Weighted clusters for the spin-1/2 Heisenberg model in a field on a 4/9-depleted body-centred cubic lattice, J = (1, 1, 1), h = 2

Spins 1/2 sit on an infinite body-centred cubic lattice with 4/9 of its sites removed. Its 3D cell has five sites (A, B1, B2, C1, C2), and B1(−1,0,0) is B1 shifted by (−1,0,0) cells. Each cell's nine bonds form three symmetry classes:
class 1, J₁ = 1: A–B1, A–B1(−1,0,0), A–B1(0,1,0), A–B2, A–B2(1,0,0), A–B2(0,−1,0) (making sheets)
class 2, J₂ = 1: A–C1, A–C2(0,0,1) (making three-site paths)
class 3, J₃ = 1: C1–C2 (making dimers)
H = Σ J Sᵢ·Sⱼ − h Σ Sᶻᵢ counts each bond once, with h = 2 and ħ = 1. Bound the ground-state energy per site, e.

Bounds are rounded outwards (lower ones down, upper ones up). Gaps and percentages come from the printed numbers.

Let c₁, c₂, c₃ be the means of ⟨S·S⟩ over each class and m(A), m(B), m(C) those of ⟨Sᶻ⟩ over each letter's sites. Then e = 1.2 c₁ + 0.4 c₂ + 0.2 c₃ − 0.4 m(A) − 0.8 m(B) − 0.8 m(C). Let each bond take the field 0.25 |J| from an A site, (2/3)|J| from a B site and |J| from a C site. One bond splits by its total Sᶻ, with levels −19/24, 7/24, −5/24, 17/24 in class 1; −0.875, 0.375, −0.375, 0.875 in class 2; −0.75, 0.25, −0.75, 1.25 in class 3. Term by term, e ≥ −(6/5) × 19/24 − (2/5) × 0.875 − (1/5) × 0.75 = −1.4500.

Any state bounds e from above. These repeat a unit along the given cell vectors, perhaps with commuting or disjoint gates on top, so that interval arithmetic can evaluate them on the infinite lattice.
optimized unit | repeated by | e ≤
five unentangled spins | (1,0,0) (0,1,0) (0,0,1) | −0.95 + 10⁻⁶
five spins with 9 commuting gates exp(−iθSᶻSᶻ), one a bond, in local axes | (1,0,0) (0,1,0) (0,0,1) | −1.0355
one 15-site cluster | (2,1,0) (1,2,0) (0,0,1) | −1.0097
one 16-site and two 2-site clusters joined by four 4-site and one 2-site gate | (2,0,0) (1,2,0) (1,0,1) | −1.0370

For Anderson's cluster bound, spread one cell's total couplings, 6 for c₁, 2 for c₂, 1 for c₃, −2 for m(A), −4 for m(B) and −4 for m(C), over the matching terms in a cluster, to make an operator W. Averaged over its symmetry copies, ⟨W⟩ = 5e in the ground state, so e ≥ λ/5 for its lowest eigenvalue λ. The weights can be tuned, and other terms added with weights that cancel over equivalent places, since neither changes that average. These are six of 41 clusters tried with tuned weights, each the best trade-off of bound and simplicity in its size range, except V, picked as a weaker contrast:
I, C1 with its two neighbours and three further sites: C1, A, C2, B2, B2(1,0,0), B2(0,−1,0)
II, a class-2 bond with six of its eight neighbours: A, C1, B2, B2(1,0,0), B2(0,−1,0), C2, B1(−1,0,0), B1(0,1,0)
III, C1 with its two neighbours and seven further sites: C1, A, C2, C2(0,0,1), B2, B2(1,0,0), B2(0,−1,0), B1, B1(−1,0,0), B1(0,1,0)
IV, A with its eight neighbours and two further sites: A, C1, C2(0,0,1), C2, C1(0,0,1), B1, B2, B1(−1,0,0), B1(0,1,0), B2(1,0,0), B2(0,−1,0)
V, a class-3 bond with its two neighbours and eight further sites: C1, C2, A, A(0,0,−1), C1(0,0,−1), C2(0,0,1), B2, B1(0,0,−1), B2(1,0,0), B2(0,−1,0), B1(−1,0,−1), B1(0,1,−1)
VI, C1 with its two neighbours and eleven further sites: C1, A, C2, A(0,0,−1), C2(0,0,1), B2, B2(1,0,0), B2(0,−1,0), A(1,0,0), A(−1,0,0), A(0,1,0), A(0,−1,0), A(1,1,0), A(−1,−1,0)

The table has certified lower bounds on e, with the number of free weights in brackets. The gap is from a row's best bound to the best trial state's energy, relative to that energy's magnitude, 1.0370.
cluster | sites | bonds by class | equal weights | tuned weights | added pair terms | added three-site terms | gap | seconds
I | 6 | 3+1+1 | −1.1784 | −1.1661 (1) | none free | none free | 12% | 0.4
II | 8 | 5+1+1 | −1.1269 | −1.1123 (5) | −1.1123 (19) | −1.1123 (73) | 7.3% | 0.7
III | 10 | 6+2+1 | −1.0865 | −1.0837 (5) | −1.0837 (15) | −1.0837 (56) | 4.5% | 1
IV | 11 | 6+2+2 | −1.0891 | −1.0836 (1) | none free | none free | 4.5% | 1
V | 12 | 6+4+1 | −1.1549 | −1.1542 (2) | −1.1542 (4) | −1.1542 (5) | 11% | 2
VI | 14 | 9+3+1 | −1.0974 | −1.0664 (7) | −1.0618 (21) | not run | 2.4% | 22
On VI, tuned weights close 51% of the gap from −1.0974 and added pair terms 7.6%. The 11 sites of IV beat the 12 of V by 0.0706.

Number the sites of VI from 1 to 14. Each row's terms share its weight evenly.
for | terms | equal weight | mean in a ground state of that W | tuned weight
c₁ | 2–6, 2–7, 2–8 | 2 | −0.284 | 3.04
c₁ | 6–10, 6–11, 7–9, 7–13, 8–12, 8–14 | 4 | −0.398 | 2.96
c₂ | 1–2 | 2/3 | −0.362 | 1.11
c₂ | 2–5 | 2/3 | −0.351 | 0.75
c₂ | 3–4 | 2/3 | −0.643 | 0.14
c₃ | 1–3 | 1 | 0.037 | 1
m(A) | 2 | −0.25 | −0.430 | −0.74
m(A) | 4 | −0.25 | −0.253 | −0.07
m(A) | 9, 10, 11, 12, 13, 14 | −1.5 | −0.470 | −1.19
m(B) | 6, 7, 8 | −4 | 0.430 | −4
m(C) | 1 | −4/3 | 0.449 | −2.36
m(C) | 3 | −4/3 | 0.278 | −1.04
m(C) | 5 | −4/3 | 0.482 | −0.6
Equal weights let m(C) be 0.278 on site 3 but 0.482 on the equivalent site 5. Tuning gives these two terms the weights −1.0 and −0.60, and both means become 0.470 in a mixture of the tuned W's lowest states. For total Sᶻ = −3, −2, −1, 0, 1, W's lowest levels are −3.8680, −4.8220, −5.3323, −5.3318, −5.3231, and no other sector goes below the least of them. With these rounded weights, interval Cholesky factorization proves W ≥ −5.3324, so e ≥ −1.0665. The table's −1.0664 comes from a separate certificate, with the weights tuned to seven decimals.

That optimum still tells apart operators that the lattice makes equivalent. Added terms equalize the set below, the best of up to four tried, using two of the 14 further free weights.
added terms | mean beforehand | weight
SˣSˣ + SʸSʸ on 2–9, 2–10, 2–11, 2–12, 2–13, 2–14 | 0.045 | −0.37
SˣSˣ + SʸSʸ on 9–12, 10–14, 11–13 | 0.105 | 0
SˣSˣ + SʸSʸ on 9–13, 10–11, 12–14 | 0.112 | 0.37
The 13 earlier weights are now 2.99, 3.01, 1.08, 0.79, 0.13, 1, −0.46, −0.07, −1.47, −4, −2.26, −1.06, −0.68. With this rounding, W ≥ −5.3103, so e ≥ −1.0621, a gain of 0.0044. The table's −1.0618 comes from a separate certificate, with all 21 free weights tuned to seven decimals.

The best lower bound is the table's entry for VI with added pair terms, whose certificate isn't printed. So −1.0618 ≤ e ≤ −1.0370, which is 0.0870 to 0.1118 below the unentangled state's −0.95. Diagonalizing 15 sites with periods (2,1,0) (1,2,0) (0,0,1) gives an uncertified −1.0459.
uncertified mean | optimum of cluster VI | best trial state | difference × coefficient in e
c₁ | −0.3217 | −0.2871 | 0.0415
c₂ | −0.3536 | −0.3460 | 0.0030
c₃ | 0.2137 | 0.2296 | 0.0032
m(A) | −0.3933 | −0.4018 | 0.0034
m(B) | 0.4439 | 0.4712 | −0.0218
m(C) | 0.4740 | 0.4797 | −0.0046
The last column adds up to 0.0247, which differs from cluster VI's gap of 0.0248 owing to rounding.

Retuning cluster IV, without added terms, at other values of h gives these bounds, beside some of its uncertified means:
h | e ≥ | m(A) | m(B) | m(C)
0.5 | −0.6532 | −0.25 | 0.41 | 0.08
1 | −0.7667 | −0.35 | 0.48 | 0.48
1.5 | −0.9243 | −0.34 | 0.48 | 0.48
2.5 | −1.2446 | −0.29 | 0.47 | 0.49
3 | −1.4079 | −0.26 | 0.46 | 0.49
4 | −1.7427 | −0.17 | 0.45 | 0.49
Used as a trial state at another h, the original ground state has energy e + (−0.2 m(A) − 0.4 m(B) − 0.4 m(C))(h − 2), which can't be below that row's bound. Since e ≤ −1.0370, h = 4 gives 0.2 m(A) + 0.4 m(B) + 0.4 m(C) ≤ (−1.7427 + 1.0370)/(−2) ≤ 0.353 and h = 1 gives 0.2 m(A) + 0.4 m(B) + 0.4 m(C) ≥ (−0.7667 + 1.0370)/1 ≥ 0.270.